The transverse-field Ising model on a gyroelongated hexagonal pyramid, at Γ = 0.5

With Pauli matrices on 13 sites, H = C − Γ Σ Xᵢ and C = Σ J ZᵢZⱼ over 30 bonds:
J = 2 on the path 1–2–…–12, 1–6, 1–8, 2–9, 3–10, 4–11, 5–12, 7–12
J = −1 on 1–7, 1–13, 2–8, 2–13, 3–9, 3–13, 4–10, 4–13, 5–11, 5–13, 6–12, 6–13
Bound the lowest energy E₀.

Bounds are rounded outwards (lower ones down, upper ones up), and the values g(b) are rounded down before they are summed. Errors come from the printed bounds.

C is least, −42, in 4 configurations, such as {1,3,5,7,9,11} down, which frustrates 1–13, 3–13, 5–13. So −42 − 13×0.5 = −48.5 ≤ E₀ ≤ −42. Give each site half of its bonds' energy, of size at most ½Σ|J|. Xᵢ anticommutes with that, so E₀ ≥ −√(0.5² + 3²) − 6×√(0.5² + 3.5²) − 6×√(0.5² + 4²) ≥ −48.442. That ignores frustration. Sharing out only 0.25C, and bounding the rest by C's minimum, E₀ ≥ −0.75×42 − √(0.5² + 0.75²) − 6×√(0.5² + 0.875²) − 6×√(0.5² + 1²) ≥ −45.157.

No off-diagonal element is positive, so E₀ ≥ min Hψ/ψ over configurations, for any ψ > 0 (Barta). Take ψ = r^(C/2) with r = 0.67. If flipping site i raises C by 2bᵢ, then Hψ/ψ = Σ g(bᵢ) with g(b) = −b/2 − 0.5×0.67ᵇ, which is at least −4.021 at b = 8, −3.531 at 7, −3.046 at 6, −2.568 at 5, −2.101 at 4, −1.651 at 3, −1.225 at 2, −0.835 at 1, −0.5 at 0, −0.247 at −1, −0.114 at −2, −0.163 at −3, −0.482 at −4, −1.204 at −5, −2.528 at −6, −4.75 at −7, −8.314 at −8. The worst configuration at 9 of the 31 values of C:
C | configurations | down spins of the worst | Hψ/ψ
−42 | 4 | {1,3,5,7,9,11} | 3g(8) + 6g(7) + 3g(6) + g(0) ≥ −42.887
−30 | 12 | {1,3,7,9,11} | g(8) + 4g(7) + 2g(6) + g(5) + 2g(4) + g(3) + g(2) + g(−6) ≥ −36.411
−28 | 24 | {1,3,5,7,8,9,11} | 2g(8) + 3g(7) + 3g(6) + 2g(3) + g(2) + g(0) + g(−7) ≥ −37.55
−26 | 12 | {1,2,3,5,7,9,11} | 2g(8) + 4g(7) + g(6) + g(5) + g(3) + 2g(2) + g(−2) + g(−8) ≥ −40.309
−12 | 210 | {1,3,5…9,11} | g(8) + 2g(7) + 2g(6) + g(5) + g(3) + g(2) + g(−1) + 2g(−2) + g(−7) + g(−8) ≥ −36.158
−2 | 672 | {1,2,4…8,10} | g(8) + 2g(7) + 2g(2) + 2g(1) + 2g(−1) + 2g(−4) + g(−6) + g(−8) ≥ −27.503
6 | 652 | {1…7,9,11} | 3g(5) + 3g(3) + 3g(−2) + g(−6) + 3g(−8) ≥ −40.469
8 | 450 | {1,3} | 3g(4) + g(2) + 2g(0) + 2g(−1) + g(−4) + 2g(−5) + 2g(−7) ≥ −21.412
36 | 2 | {1…12} | 6g(−5) + 7g(−6) ≥ −24.92
The other 22 values of C give at least −39.195, so Barta's bound is E₀ ≥ −42.887.

The eigenvector certifies −42.71647 ≤ E₀ ≤ −42.71646. It has mean X ≈ 0.14, and weight ≈ 0.98 on the 4 minima of C. Optimized Barta and Rayleigh bounds, with sizes counted after symmetry, and errors from that upper end relative to the 0.71646 that it gains below −42:
  log ψ ∝ C (1 parameter): −42.861 (20%) and −42.674 (5.9%)
  a weight per bond (5 parameters, 0.1 s): −42.731 (2.0%) and −42.688 (4.0%)
  + ZᵢZⱼ at distance 2 (11 parameters): −42.7203 (0.54%) and −42.7138 (0.37%)
  + all ZᵢZⱼ (14 parameters): −42.7188 (0.33%) and −42.7148 (0.23%)
  + any function of each bᵢ (26 parameters, 0.4 s): −42.71651 (<0.01%) and −42.71640 (<0.01%)
Minimizing ⟨H⟩ subject only to ⟨O†O⟩ ≥ 0 needs no enumeration. It gives −42.797 (11%; 45 moments) with O spanned by 1 and single Paulis, −42.763 (6.5%; 152 moments) with bond ZZ too and −42.71655 (0.013%; 1391 moments, 3 s) with all bond strings.

The two simple lower bounds at other fields, each retuned, with wC shared out among the sites and the rest bounded by C's minimum:
Γ | w | anticommutation ≥ | r | Barta ≥ | E₀ ≤
0.25 | 0.1 | −43.61 | 0.61 | −42.36 | −42.30
1 | 0.5 | −48.32 | 0.732 | −44.39 | −43.86
3 | 1 | −61.91 | 0.8551 | −57.11 | −52.93
10 | 1 | −138.64 | 0.9506 | −136.23 | −132.31